A moment hierarchy for spins 3/2 on a rhombic dodecahedron

All 14 sites have spin s = 3/2. H = Σ J Sᵢ·Sⱼ over 24 bonds:
J = 1 on the path 1–2–…–13, 1–4, 1–6, 2–7, 2–13, 3–12, 4–11, 5–10, 6–9, 8–13, 8–14, 10–14, 12–14
It has 2.7×10⁸ states and 48 site symmetries. Enclose its ground-state energy E₀.

Bounds are rounded outwards (lower ones down, upper ones up). Gaps and percentages come from the printed bounds.

Luttinger–Tisza. As a matrix, J + diag(μ) ⪰ 0 for μ = 3 on {1,3,5,7,9,11,13,14} and 4 on {2,4,6,8,10,12}. Then H + ½Σ μSᵢ² is a sum of squares, and E₀ ≥ −½Σ μ s(s+1) = −½(8×3×3.75 + 6×4×3.75) ≥ −90.000. With s² instead, unentangled states have ⟨H⟩ ≥ −54.000.

Or split H into solvable pieces and their symmetry images, and add up the minima. S(A) sums the spins on the sites A:
  S₂·S(1,3,7,13) ≥ −(3/2)×(6 + 1) = −10.5 [6 images]
So E₀ ≥ −6×10.5 = −63. Luttinger–Tisza's optimum would make S₂·S(1,3,7,13) ≈ −15.0, below its minimum.

From above, couple spins of sizes a and b to c (a ⊗ b → c), step by step. In a coupled state Sᵢ acts as gᵢS(A) (projection theorem), with g = 1 at first. Joining A to B adds the energy K times the product S(A)·S(B), where K = Σ J gᵢgⱼ over the bonds between them:
  Align S(1,3,5,11) to 6: g = 1/4.
  Align S(2,6,10,12) to 6: g = 1/4.
  Align S(7,9,13,14) to 6: g = 1/4.
  S(1,3,5,11) with S₄, 6 ⊗ 3/2 → 9/2: product (24.75 − 42 − 3.75)/2 = −10.5, K = 4×1×(1/4) = 1, energy −10.5; g scales by (42 − 10.5)/24.75 = 14/11 and −3/11.
  S(7,9,13,14) with S₈, 6 ⊗ 3/2 → 9/2: product (24.75 − 42 − 3.75)/2 = −10.5, K = 4×1×(1/4) = 1, energy −10.5; g scales by (42 − 10.5)/24.75 = 14/11 and −3/11.
  S(1,3,4,5,11) with S(7,8,9,13,14), 9/2 ⊗ 9/2 → 9: product (90 − 24.75 − 24.75)/2 = 20.25, K = 0, energy 0; g scales by 1/2 and 1/2.
  S(1,3,4,5,7,8,9,11,13,14) with S(2,6,10,12), 9 ⊗ 6 → 3: product (12 − 90 − 42)/2 = −60, K = 16×1×(7/44)×(1/4) = 7/11, energy −420/11.
So E₀ ≤ −2×10.5 − 420/11 = −651/11, with S = 3.

Matrix-product states of spin 3 keeping 10, 30, 100 and 300 multiplets (13 s) certify E₀ ≤ −60.780, −61.362, −61.447 and −61.450. From below, minimize ⟨H⟩ over moments that obey ⟨O†O⟩ ≥ 0 for O in a growing span of operators, and two commutator conditions that any ground state meets. Quadratics are Sᵢ·Sⱼ, Sᵢ×Sⱼ and the symmetric traceless tensors SᵢᵃSⱼᵇ (also with i = j). Gaps are relative to the best trial energy, −61.450:
  the identity and the 14 spins, which is Luttinger–Tisza with the best μ (7 moments, <0.1 s): E₀ ≥ −90.000, gap 46%
  + quadratics on the 24 bonds (48 moments, <0.1 s): E₀ ≥ −62.824, gap 2.2%
  + quadratics on 60 pairs within distance 2 (129 moments, 0.2 s): E₀ ≥ −61.787, gap 0.55%
  + quadratics on all 91 pairs (145 moments, 0.2 s): E₀ ≥ −61.583, gap 0.22%
  + ⟨[H, Sᵢ·Sⱼ×Sₖ]⟩ = 0 (145 moments, 0.1 s): E₀ ≥ −61.582, gap 0.21%
  + ⟨[O†, [H, O]]⟩ ≥ 0 (145 moments, 0.5 s): E₀ ≥ −61.560, gap 0.18%
  + Sᵢ(Sⱼ·Sₖ) and Sᵢ·Sⱼ×Sₖ on connected sites (700 moments, 1 s): E₀ ≥ −61.466, gap 0.026%
So −4.3905 ≤ E₀/14 ≤ −4.3892. Entanglement gains at least −54 + 61.45 = 7.45, and the enclosure's width, 0.016, is 0.21% of that.

The quadratics gain 28.417 in reaching −61.583. That bound falls to −63.783 (8% of the gain lost) without Sᵢ·Sⱼ, falls to −75.890 (50% of the gain lost) without Sᵢ×Sⱼ and barely changes without the tensors.

Uncertified mean ⟨Sᵢ·Sⱼ⟩ in the last relaxation (trial state in brackets):
  distance 1: −2.56 (−2.56) on 24 pairs like 1–2
  distance 2: 2.17 (2.17) on 12 pairs like 1–3, 2.09 (2.09) on 12 pairs like 1–9, 2.09 (2.09) on 12 pairs like 2–4
  distance 3: −2.04 (−2.04) on 24 pairs like 1–8
  distance 4: 2.01 (2.02) on 4 pairs like 1–14, 1.94 (1.94) on 3 pairs like 2–10
The pieces' gap of 2.5% arises as the trial state's unrounded correlations give S₂·S(1,3,7,13) ≈ −10.24 against −10.5.

With ⟨H⟩ at most the trial energy, quadratics and commutators certify that in any ground state ⟨Sᵢ·Sⱼ⟩, averaged over the 12 pairs like 1–3, is in [2.14, 2.18], out of [−3.75, 2.25]. Likewise 11.7 ≤ S(S+1) ≤ 12.6, so the total spin is 3. As no loop is frustrated, Lieb–Mattis agrees.